How small can Th⁶⁺ be?

The thorium ion Th⁶⁺ has 84 electrons and a fixed nucleus, with H = Σᵢ(−½∇ᵢ² − 90/rᵢ) + W (continuum, nonrelativistic, atomic units), where W sums 1/rᵢⱼ over 3486 pairs. What do bounds on energies prove about ⟨Σrᵢ⟩, ⟨Σrᵢ²⟩ and ⟨Σ1/rᵢ²⟩ in an exact ground state, of energy E?

Bounds are rounded outwards (lower ones down, upper ones up), as are the two percentages that pin ⟨Σ1/rᵢ²⟩. The gap and percentages come from the printed numbers.

The Hartree–Fock determinant [Xe] 4f¹⁴ 5d¹⁰ 6s² 6p⁴ ³P gives E ≤ −24352. So for an observable A and any number t, a lower bound L on H + tA gives, in the ground state, t⟨A⟩ ≥ L − E ≥ L + 24352. Smearing the 84 electrons to Gaussians of width s lowers their repulsion, and their difference from a screening charge (charges q shaped like exp(−r²/a²)) has a positive Coulomb energy. Dropping that square gives Onsager's inequality W ≥ Σᵢu(rᵢ) − D, with u(r) = maxₛ[Σq erf(r/√(a² + s²))/r − 1/(√(2π)s)] and D = ΣΣqq′/√(π(a² + a′²)). That leaves independent electrons, whose lowest levels we add up. At t = 0, (q, a) = (3.8, 0.024), (15.1, 0.087), (36.7, 0.27), (27.4, 0.81) gives D ≤ 9194.79 (the unrounded sum of self-energies near 240, 1046, 1990, 370 and cross terms near 717, 581, 145, 2204, 573, 1329). At a few radii, with one term for each Gaussian and the smeared electron's self-energy last, adding the terms as rounded:

r | best s | u(r) | screened charge 90 − ru
0.01 | 0.012 | 153 + 193 + 153 + 38 − 33 = 504 | 85.0
0.03 | 0.017 | 108 + 185 + 152 + 38 − 23 = 460 | 76.2
0.1 | 0.036 | 38.0 + 130.9 + 145.5 + 37.9 − 11.1 = 341.2 | 55.9
0.3 | 0.084 | 12.7 + 50.3 + 106.0 + 36.3 − 4.7 = 200.6 | 29.8
1 | 0.31 | 3.80 + 15.10 + 36.68 + 24.58 − 1.29 = 78.87 | 11.1
3 | 1.2 | 1.27 + 5.03 + 12.23 + 9.10 − 0.33 = 27.30 | 8.1

Lower bounds on the filled levels of −½∇² − 90/r + u are 1s² −3560.76, 2s² −622.02, 2p⁶ −603.27, 3s² −159.50, 3p⁶ −149.95, 3d¹⁰ −131.62, 4s² −42.65, 4p⁶ −38.19, 4d¹⁰ −29.75, 4f¹⁴ −18.07, 5s² −11.77, 5p⁶ −10.02, 5d¹⁰ −6.92, 6s² −4.10, 6p⁴ −3.55, so E ≥ −15560.26 − 9194.79 ≥ −24756. That gap, 404 or 1.7% of the upper bound's size, gets divided by t, so t can't be small, while a large t distorts the atom.

The virial theorem puts the kinetic energy at T ≤ 24756. Hardy's inequality gives ⟨Σ1/rᵢ²⟩ ≤ 8T ≤ 198048. Filling oscillator shells, 2 × 1.5 + 6 × 2.5 + 12 × 3.5 + 20 × 4.5 + 30 × 5.5 + 14 × 6.5 = 406, gives ⟨Σrᵢ²⟩ ≥ 406²/2T ≥ 3.3. Filling hydrogenic ones gives ⟨Σ1/rᵢ⟩ ≤ 2√((2/2 + 8/8 + 18/18 + 32/32 + 24/50)T) ≤ 667, so ⟨Σrᵢ⟩ ≥ 84²/667 ≥ 10.5. Adding tA to the one-electron potential, and refitting the screening, gives, around the best t:

A | t | L | ⟨A⟩
Σ1/rᵢ² | −0.02 | −25700 | ≤ 67400
Σ1/rᵢ² | −0.05 | −27544 | ≤ 63840
Σ1/rᵢ² | −0.1 | −33580 | ≤ 92280
Σ1/rᵢ² | 0.03 | −23602 | ≥ 25000
Σ1/rᵢ² | 0.07 | −22385 | ≥ 28100
Σ1/rᵢ² | 0.15 | −20590 | ≥ 25080
Σrᵢ | 50 | −23171 | ≥ 23.6
Σrᵢ | 100 | −21795 | ≥ 25.5
Σrᵢ | 200 | −19308 | ≥ 25.2
Σrᵢ² | 50 | −23877 | ≥ 9.5
Σrᵢ² | 100 | −23238 | ≥ 11.1
Σrᵢ² | 200 | −22192 | ≥ 10.8

With the term 100r², (q, a) = (2.5, 0.019), (9.6, 0.062), (24.7, 0.17), (47.3, 0.41) gives D ≤ 11167.38 and, per electron, the lower bounds 1s² −3518.10, 2s² −583.46, 2p⁶ −564.21, 3s² −124.21, 3p⁶ −114.49, 3d¹⁰ −95.76, 4s² −6.44, 4p⁶ −1.97, 4d¹⁰ 6.41, 4f¹⁴ 17.58, 5s² 41.13, 5p⁶ 43.39, 5d¹⁰ 47.35, 5f⁶ 51.63, so H + tA ≥ −12069.94 − 11167.38 ≥ −23238. Hence ⟨Σrᵢ²⟩ ≥ (−23238 + 24352)/100 ≥ 11.1. Compared with t = 0, this filling has 6 more in 5f, with 2 fewer in 6s and 4 fewer in 6p.

With the term 100r, (q, a) = (2.5, 0.019), (10.6, 0.065), (26.7, 0.18), (44, 0.42) gives D ≤ 11200.76 and, per electron, the lower bounds 1s² −3515.28, 2s² −575.00, 2p⁶ −556.76, 3s² −109.30, 3p⁶ −100.11, 3d¹⁰ −82.48, 4s² 14.71, 4p⁶ 19.03, 4d¹⁰ 27.11, 4f¹⁴ 37.77, 5s² 62.19, 5p⁶ 64.35, 5d¹⁰ 68.19, 5f⁶ 72.60, so H + tA ≥ −10593.72 − 11200.76 ≥ −21795. Hence ⟨Σrᵢ⟩ ≥ (−21795 + 24352)/100 ≥ 25.5.

The term −0.05/r² lowers the effective l of s states to √(¼ − 0.1) − ½ = −0.11. Then (q, a) = (3.5, 0.02), (14.6, 0.08), (36.6, 0.26), (28.1, 0.78) gives D ≤ 9380.77 and, per electron, the lower bounds 1s² −4627.05, 2s² −727.95, 2p⁶ −627.11, 3s² −182.86, 3p⁶ −154.72, 3d¹⁰ −133.12, 4s² −48.68, 4p⁶ −39.23, 4d¹⁰ −29.92, 4f¹⁴ −17.93, 5s² −13.33, 5p⁶ −10.26, 5d¹⁰ −6.96, 6s² −4.53, 6p⁴ −3.68, so H + tA ≥ −18162.46 − 9380.77 ≥ −27544. Hence ⟨Σ1/rᵢ²⟩ ≤ (−27544 + 24352)/(−0.05) ≤ 63840.

For comparison, per electron in the determinant's (not canonical) orbitals:

subshell | ⟨1/r²⟩ | ⟨r⟩ | ⟨r²⟩
1s | 16034 | 0.0168 | 0.000377
2s | 1815 | 0.0703 | 0.00580
2p | 607 | 0.0593 | 0.00426
3s | 424 | 0.175 | 0.0350
3p | 142 | 0.166 | 0.0320
3d | 83.2 | 0.144 | 0.0243
4s | 114 | 0.376 | 0.159
4p | 38.0 | 0.376 | 0.160
4d | 21.3 | 0.373 | 0.160
4f | 12.9 | 0.363 | 0.154
5s | 28.5 | 0.783 | 0.682
5p | 9.21 | 0.820 | 0.752
5d | 4.54 | 0.915 | 0.946
6s | 6.19 | 1.66 | 3.05
6p | 2.00 | 1.80 | 3.57
sum over all 84 | 42900 | 41.3 | 41.3

So ⟨Σ1/rᵢ²⟩, of which 1s supplies 75%, is pinned between 65% and 149% of the determinant's value. The bound on ⟨Σrᵢ⟩ reaches 62% (from T alone, 25%), and that on ⟨Σrᵢ²⟩, of which 6p supplies 35%, reaches 27% (from T alone, 8.0%). Neither gets an upper bound, since for t < 0 the energy is unbounded below.